The one-dimensional exponential model of He₂²⁺

Two electrons on a continuous line repel by w(r) = exp(−r/3), in atomic units. Fixed nuclei of charges 2 and 2 at x = −2.5 and 2.5 attract each with v(x) = −2 exp(−|x + 2.5|/3) − 2 exp(−|x − 2.5|/3). E is the lowest triplet. Nuclear repulsion is not included.

Bounds, including those on v and orbital energies, are rounded outwards (lower ones down, upper ones up). Gaps come from the printed numbers.

Cutting the line at ±8 with Neumann conditions can only lower E, and v ≥ −0.381 outside. With one or two electrons out there, their repulsion dropped and the rest bounded as below, the energy is at least −1.911 − 0.381 = −2.292 or −2 × 0.381 = −0.762. So a lower bound for |x| < 8 holds on the whole line, up to −2.292.

At the nuclei, v(2.5) = −2 exp(−5/3) − 2 = −2.378. Inside the cuts, orbitals 1 to 4 have energies of at least −1.911, −1.832, −1.410, −1.090. Dropping w gives E ≥ −1.911 − 1.832 = −3.743.

A preliminary trial state gives E ≤ −3.49. Bazley's inequality w ≥ P[P(w + c)⁻¹P]⁻¹P − c holds for any projection P and shift c > 0. If P keeps the orbital products with energy under the cutoff −3.49 + c, all others stay at or above −3.49, and a finite matrix gives the bound. For the orbitals (1,2) alone, ⟨w⟩ ≈ 0.492 − 0.220 ≈ 0.272 would become 1/2.249 − 0.2 ≈ 0.245 at c = 0.2. The cutoff −3.29 keeps (1,2) and (1,3), where 1/(w + 0.2) ≈ [[2.249, 0], [0, 1.770]]. From unrounded entries and orbital energies, H becomes [[−3.4972, 0], [0, −2.9556]], which gives −3.498. The final trial state's main configurations in the first eight orbitals have these uncertified weights.
orbitals | energy | in that matrix's lowest state | in the final trial state
(1,2) | −1.911 − 1.832 = −3.743 | 1.0000 | 0.9636
(2,3) | −1.832 − 1.410 = −3.242 | left out | 0.0318
(1,4) | −1.911 − 1.090 = −3.001 | left out | 0.0045
all others | – | under 0.0005 | 0.0001

Rayleigh–Ritz with walls at ±8 gives upper bounds, and gaps are relative to w's effect, 0.250.
c | cutoff | Neumann states | lower | upper | gap | time
0.2 | −3.29 | 2 | −3.498 | −3.469 | 12% | 50 ms
0.7 | −2.79 | 5 | −3.49292 | −3.49269 | 0.092% | 70 ms
1.5 | −1.99 | 16 | −3.492861 | −3.492837 | 0.0096% | 50 ms
3 | −0.49 | 44 | −3.492857 | −3.492846 | 0.0044% | 50 ms
So −3.492857 ≤ E ≤ −3.492846. Removing one electron leaves He₂³⁺ in [−1.91088, −1.91087], costing 1.581966 to 1.581987.

Moving the two nuclei gives:
distance | nuclear repulsion | that plus E
4 | 4w(4) = 1.0544 | [−2.66663, −2.66662]
4.5 | 4w(4.5) = 0.8925 | [−2.70683, −2.70682]
5 | 4w(5) = 0.7555024 | [−2.737355, −2.737343]
5.5 | 4w(5.5) = 0.6395 | [−2.76183, −2.76182]
6.5 | 4w(6.5) = 0.4582 | [−2.79952, −2.79951]
The total falls at each step outwards.